Bounds on ground-state correlations in the Hubbard model with correlated hopping on the dimerized chain at n = 3/4

Spin-½ electrons move on an infinite one-dimensional lattice with sites A and B in each cell. Each cell's bonds, with the far end's cell offset in brackets, are of two types:
  α (strong): A–B, with t = 1, κ = 0.2
  β (weak): B–A(1), with t = 0.3, κ = 0.06
Each site has two bonds.

  H = Σ_bonds [−t T_ij + κ(X_ij + X_ji)] + Σ_sites U d_i,

with T_ij = Σ_σ (c†_iσ c_jσ + h.c.), n_i = n_i↑ + n_i↓, d_i = n_i↑ n_i↓ and X_ij = Σ_σ (c†_iσ c_jσ + h.c.) n_i,−σ. Here U = 8. There are n = 3/4 electrons per site, or 3/2 per cell, and e is the ground-state energy per site. What can be proved about ⟨d(A0)⟩ and ⟨T(A0,B0)⟩ and about other local means, in any ground state averaged over the translations and point symmetries of H? Sites are named by position, so B1 is site B of cell 1.

Bounds and proved ranges are rounded outwards (lower ends down, upper ends up), and a tiny safety margin can shift even round values. Percentages and ratios come from the printed numbers.

Averaging also over spin rotations changes none of the means bounded here. The state's expectation values (moments) have the given density, and obey four more kinds of constraint. Minimizing and maximizing a mean over all symmetric moments that do so is a semidefinite program, whose dual certifies the range.

Positivity: ⟨O†O⟩ ≥ 0 for every O on one bond, and for all linear combinations of the following. Operators are taken from windows: those of radius 0 to 5, counted in bonds, around the site A0 hold 1, 3, 5, 7, 9 and 11 sites. The largest supplies c_i; b_i. That of radius 2 supplies S_i; {n_i, n_i²}; c_i c_i; c†_i c_j; c_i c_j; ñ_i c_j; S_i c_j; c†_i c_j c_j; S_i S_j; c†_i c_j c_k; S_i c_l. Here a pair i, j is a bond; a triple i, j, k is any three connected sites; l is two bonds from i; ñ_i = n_i − 1; b_iσ = (2n_i,−σ − 1)c_iσ; S is the spin. Adjoints and all spin components are included. Positivity is also imposed for all O on the sites A0 B0 A1. These involve 771 moments and give e ≥ −0.3973.

Energy: a ground state lies below every trial state. Uncorrelated sites, filled at random so as to minimize just the on-site terms, have energy 0. A Hartree–Fock state in a quadrupled cell (local spins up to 0.47, a net spin of 0.03 per site, densities that differ by up to 0.43 on equivalent sites) gives e ≤ −0.3111. Matrix-product states of bond dimension 16, 40 and 100 give e ≤ −0.3794, −0.3803 and −0.3804. So the moments' energy is held below −0.3804.

Stationarity: ⟨[H, O]⟩ = 0 for every number-conserving O. A search among O of low degree gave 14 independent equations with no new moments, raising the bound to −0.3972.

Stability: the state is a ground state of H − μN for some chemical potential μ, so ⟨O†[H − μN, O]⟩ ≥ 0. This is imposed for linear combinations of one-site operators from the window of radius 2. Since μ is unknown, they have to conserve N. For Hermitian O it is the sum rule ⟨[O, [H, O]]⟩ ≥ 0, and with Y_ij = Σ_σ (c†_iσ c_jσ + h.c.)(n_i,−σ − n_j,−σ)²:
  O = d(A1) gives 0.6⟨X(A1,B1)⟩ + 0.1⟨Y(A1,B1)⟩ + 0.18⟨X(B0,A1)⟩ + 0.03⟨Y(B0,A1)⟩ ≥ 0;
  O = n(A1) gives ⟨T(A1,B1)⟩ − 0.4⟨X(A1,B1)⟩ + 0.3⟨T(B0,A1)⟩ − 0.12⟨X(B0,A1)⟩ ≥ 0.

The table has the proved ranges as constraints are added, and then as some are weakened again.
constraints | ⟨d(A0)⟩ | ⟨T(A0,B0)⟩ | seconds
single bonds and energy | 0.0009 to 0.0414 | 0.620 to 1.244 | <0.1
positivity and energy | 0.0024 to 0.0189 | 0.658 to 0.995 | 3
+ stationarity | 0.0063 to 0.0121 | 0.720 to 0.886 | 3
+ stability | 0.0063 to 0.0121 | 0.720 to 0.886 | 3
all four, with the mean-field ceiling −0.3111 | 0.0001 to 0.0219 | 0.481 to 0.904 | 3
no energy ceiling | 0.0000 to 0.3751 | −0.006 to 1.000 | 3
no energy ceiling and no stability | 0.0000 to 0.3751 | −1.000 to 1.000 | 3
For ⟨d(A0)⟩, stationarity narrows the range by 65%. With no ceiling it is 65 times as wide. For ⟨T(A0,B0)⟩, stationarity narrows the range by 51%. With no ceiling it is 6.1 times as wide, and there stability cuts 50% of the range.

With all constraints, and P_ij = c†_i↑ c†_i↓ c_j↓ c_j↑ + h.c., the proved ranges are these, beside uncertified values.
mean | bonds apart | proved range | best trial state | mean field
⟨d(A0)⟩ | 0 | 0.0063 to 0.0121 | 0.0094 | 0.0051
⟨T(A0,B0)⟩ | 1 | 0.720 to 0.886 | 0.845 | 0.664
⟨T(B0,A1)⟩ | 1 | 0.410 to 0.690 | 0.486 | 0.263
⟨T(A0,A1)⟩ | 2 | −0.003 to 0.376 | 0.239 | −0.113
⟨T(B0,A2)⟩ | 3 | −0.553 to 0.354 | −0.099 | 0.037
⟨S(A0)·S(B0)⟩ | 1 | −0.356 to −0.134 | −0.314 | −0.109
⟨S(B0)·S(A1)⟩ | 1 | −0.284 to 0.039 | −0.120 | 0.120
⟨S(A0)·S(A1)⟩ | 2 | −0.192 to 0.050 | −0.030 | −0.002
⟨S(A0)·S(B1)⟩ | 3 | −0.276 to 0.250 | 0.045 | −0.123
⟨n(B0) n(A1)⟩ | 1 | 0.487 to 0.564 | 0.526 | 0.500
⟨n(A0) n(B0)⟩ | 1 | 0.477 to 0.507 | 0.485 | 0.491
⟨n(A0) n(A1)⟩ | 2 | 0.490 to 0.577 | 0.539 | 0.509
⟨n(A0) n(B1)⟩ | 3 | 0.444 to 0.683 | 0.546 | 0.517
⟨n(B0) n(A2)⟩ | 3 | 0.419 to 0.705 | 0.561 | 0.607
⟨P(A0,B0)⟩ | 1 | 0.011 to 0.023 | 0.018 | 0.010
⟨P(B0,A1)⟩ | 1 | −0.003 to 0.010 | 0.003 | 0.0002

The sign of the spin correlation is antiferromagnetic for ⟨S(A0)·S(B0)⟩, and left open for ⟨S(B0)·S(A1)⟩, ⟨S(A0)·S(A1)⟩ and ⟨S(A0)·S(B1)⟩. The ranges prove, for instance, ⟨T(A0,B0)⟩ > ⟨T(B0,A1)⟩ and ⟨P(A0,B0)⟩ > ⟨P(B0,A1)⟩. They exclude the mean-field value of 7 of these means. The energy itself is known to 4.4% of the 0.3804 gained over the uncorrelated sites: −0.3972 ≤ e ≤ −0.3804.